An electron and a repulsive charge in a disc with a harmonic potential and a Robin wall: Temple and Lehmann bounds

In effective atomic units, H = −½∇² + 1/r + 0.125r² acts in the 2D continuum region r < 2, with ∂ψ/∂r = 0.25ψ at r = 2. States go as e^(imφ). Enclose E, the second level with m = 0. Levels are counted within that sector.

Bounds, including intermediate ones, are rounded outwards (lower ones down, upper ones up). Gaps and percentages come from the printed numbers.

If E < ρ ≤ E₃, the third level, then (H − E)(H − ρ) ≥ 0. That gives Temple's E ≥ ⟨H⟩ − variance/(ρ − ⟨H⟩) whenever ⟨H⟩ < ρ. Since 1/r + 0.125r² ≥ 0.944, and the third level without it is at least 6.027, E₃ ≥ 6.971. Rounding down, take ρ = 6.9.

Put r = 2x and write the radial function as f(x). On 0 < x < 1,
  Hf = [−x f″ − f′ + (4 + 4x³)f]/(8x).
The measure is x dx, and f needs f′(1) = ½f(1). In two dimensions ⟨H²⟩ diverges without the cusp f′(0) = 4f(0), so that is imposed too. The first three basis functions are
  f₁ = 1 + 4x − x²,  Hf₁ = 5/2 − ½x + ½x² + 2x³ − ½x⁴
  f₂ = 5x² − 3x³,  Hf₂ = −5/2 + (47/8)x − (3/2)x² + (5/2)x⁴ − (3/2)x⁵
  f₃ = 7x³ − 5x⁴,  Hf₃ = −(63/8)x + (27/2)x² − (5/2)x³ + (7/2)x⁵ − (5/2)x⁶
i, j | ⟨fᵢ, fⱼ⟩ | ⟨fᵢ, Hfⱼ⟩ | ⟨Hfᵢ, Hfⱼ⟩
1, 1 | 157/30 | 8357/1680 | 1502/315
1, 2 | 943/420 | 709/336 | 12169/6336
2, 2 | 169/168 | 883/840 | 134221/98560
1, 3 | 1681/840 | 631/336 | 77185/44352
2, 3 | 11/12 | 13927/13860 | 16681807/11531520
3, 3 | 61/72 | 8009/7920 | 6906019/3843840

The 2×2 secular equation 630496ε² − 2906522ε + 2191437 = 0 has roots 0.94957 and 3.6604 (rounded up), so E ≤ 3.6604. Lehmann's vector, which maximizes the Temple bound, is near
  f = 3f₁ − 7f₂ = 3 + 12x − 38x² + 21x³,
  Hf = 25 − (341/8)x + 12x² + 6x³ − 19x⁴ + (21/2)x⁵,
with ⟨H⟩ = 12857/3514 ≈ 3.6588 and variance 0.4671. Subtracting 0.4671/3.241 ≈ 0.1441 gives E ≥ 3.514.
The 3×3 secular equation ε³ − 13.13449ε² + 42.61877ε − 29.47216 ≈ 0 has roots 0.94906, 3.6296 and 8.5559 (rounded up), so E ≤ 3.6296. Lehmann's vector is near
  f = 19f₁ − 28f₂ − 18f₃ = 19 + 76x − 159x² − 42x³ + 90x⁴,
  Hf = 235/2 − (129/4)x − (383/2)x² + 83x³ − (159/2)x⁴ − 21x⁵ + 45x⁶,
with ⟨H⟩ ≈ 3.62997 and variance 0.2696. Subtracting 0.2696/3.270 ≈ 0.08245 gives E ≥ 3.5475.

More polynomials close the gap, which is given relative to Δ = E₃ − E ≈ 4.73:
functions | Ritz upper | Temple with Ritz's vector | Lehmann lower | gap/Δ | seconds
2 | 3.67 | 3.51 | 3.51 | 0.034 | 0.003
3 | 3.630 | 3.547 | 3.547 | 0.018 | 0.005
4 | 3.6103 | 3.6083 | 3.6088 | 3.2e-4 | 0.006
5 | 3.61010 | 3.60934 | 3.60948 | 1.3e-4 | 0.008
7 | 3.6100434 | 3.6100414 | 3.6100418 | 3.4e-7 | 0.01
9 | 3.6100432719 | 3.6100432700 | 3.6100432705 | 3.0e-10 | 0.02

The lower bound that each floor gives, with three functions (the last is min Hψ/ψ for a polynomial with two nodes):
floor | ρ | Lehmann
potential's minimum | 6.971 | 3.5493
local energy | 8.33 | 3.5728
At ρ = 6.9, raising the lower bound from 3.547 to 3.6100432705 closes 76% of the 3-function gap.

Local-energy bounds on the lowest level at four values of m:
m | lower | upper
0 | 0.9490 | 0.9491
1 | 1.2335 | 1.2336
2 | 1.9113 | 1.9114
3 | 2.9073 | 2.9074
So E lies above the lowest levels of m = 0, 1, 2 and 3.